A particle in a convex pentagon

The vertices are A(0, 0), B(4, 0), C(4, 3), D(1, 3) and E(0, 2). Bound the lowest eigenvalue λ of the continuum −∇² with hard walls.

Bounds are rounded outwards (lower ones down, upper ones up), and mean energies are rounded up. Gaps and errors come from the printed bounds.

Each side has a linear function d that vanishes on it, and a point's distance from it is d/|∇d|.

side | function | length | value at (2, 3/2) | length/distance
AB | d₁ = y | 4 | 3/2 | 8/3
BC | d₂ = 4 − x | 3 | 2 | 3/2
CD | d₃ = 3 − y | 3 | 3/2 | 2
DE | d₄ = x + 2 − y | √2 | 5/2 | 4/5
EA | d₅ = x | 2 | 2 | 1

The area is S = 11.5, the perimeter P = 13.414, and the last column adds up to Q = 7.9667. As d₁ + d₃ = 3, the inradius is R ≤ 3/(1 + 1) ≤ 1.500. With j = 2.4048255… the first zero of J₀, the classical inequalities for convex regions give:

name | inequality | bound
Hersch | λ ≥ (π/2R)² | 1.096
Makai | λ ≥ (πP/4S)² | 0.8392
Faber–Krahn | λ ≥ πj²/S | 1.579
Pólya–Szegő | λ ≤ j²Q/2S | 2.004
Pólya | λ ≤ (πP/2S)² | 3.358

Next, |∇ψ|² = (∂yψ)² + (∂xψ)². The longest chords in these directions are 3×(0, 1) (between D and (1, 0)) and 4×(1, 0) (between E and (4, 2)). On a chord t×v, the squared derivative along v costs at least π²/t², so λ ≥ π²(1/9 + 1/16) ≥ 1.713.

Barta's bound is the infimum of −∇²φ/φ for a positive φ. With φ = d₁ d₂ d₃ d₅ that ratio is

2/(d₁d₃) + 2/(d₂d₅).

Exact Bernstein coefficients on 7 triangles show it to be at least 1.38. At (2, 1.5), where d = (1.5, 2, 1.5, 2.5, 2), it is 1.389. This bound is below Faber–Krahn's.

Crouzeix–Raviart elements prove λ₂ ≥ 3.65, so Temple's bound is mean − variance/(3.65 − mean). The trial states are d₁d₂d₃d₄d₅ times a polynomial. The mean energy and variance below belong to the polynomial that is best for Temple, and Rayleigh's upper bound has its own.

degree | terms | mean | variance | Temple | Rayleigh | gap/Rayleigh | time
0 | 1 | 2.056 | 1.71 | 0.983 | 2.056 | 52% | 7 ms
1 | 3 | 1.8425 | 0.5324 | 1.547 | 1.823 | 15% | 7 ms
2 | 6 | 1.957 | 0.530 | 1.643 | 1.782 | 7.8% | 10 ms
4 | 15 | 2.188 | 0.682 | 1.721 | 1.763 | 2.4% | 10 ms
6 | 28 | 2.178 | 0.658 | 1.730 | 1.758 | 1.6% | 30 ms
8 | 45 | 2.1542 | 0.6275 | 1.734 | 1.75684 | 1.3% | 40 ms

Lehmann–Goerisch with 351 quintic finite-element functions gives 1.756039 ≤ λ ≤ 1.756044. Measured from the latter, Temple's error at degree 8 is about 28 times Rayleigh's. At E, with 135.0°, ψ grows as r^1.33, but these polynomials as r².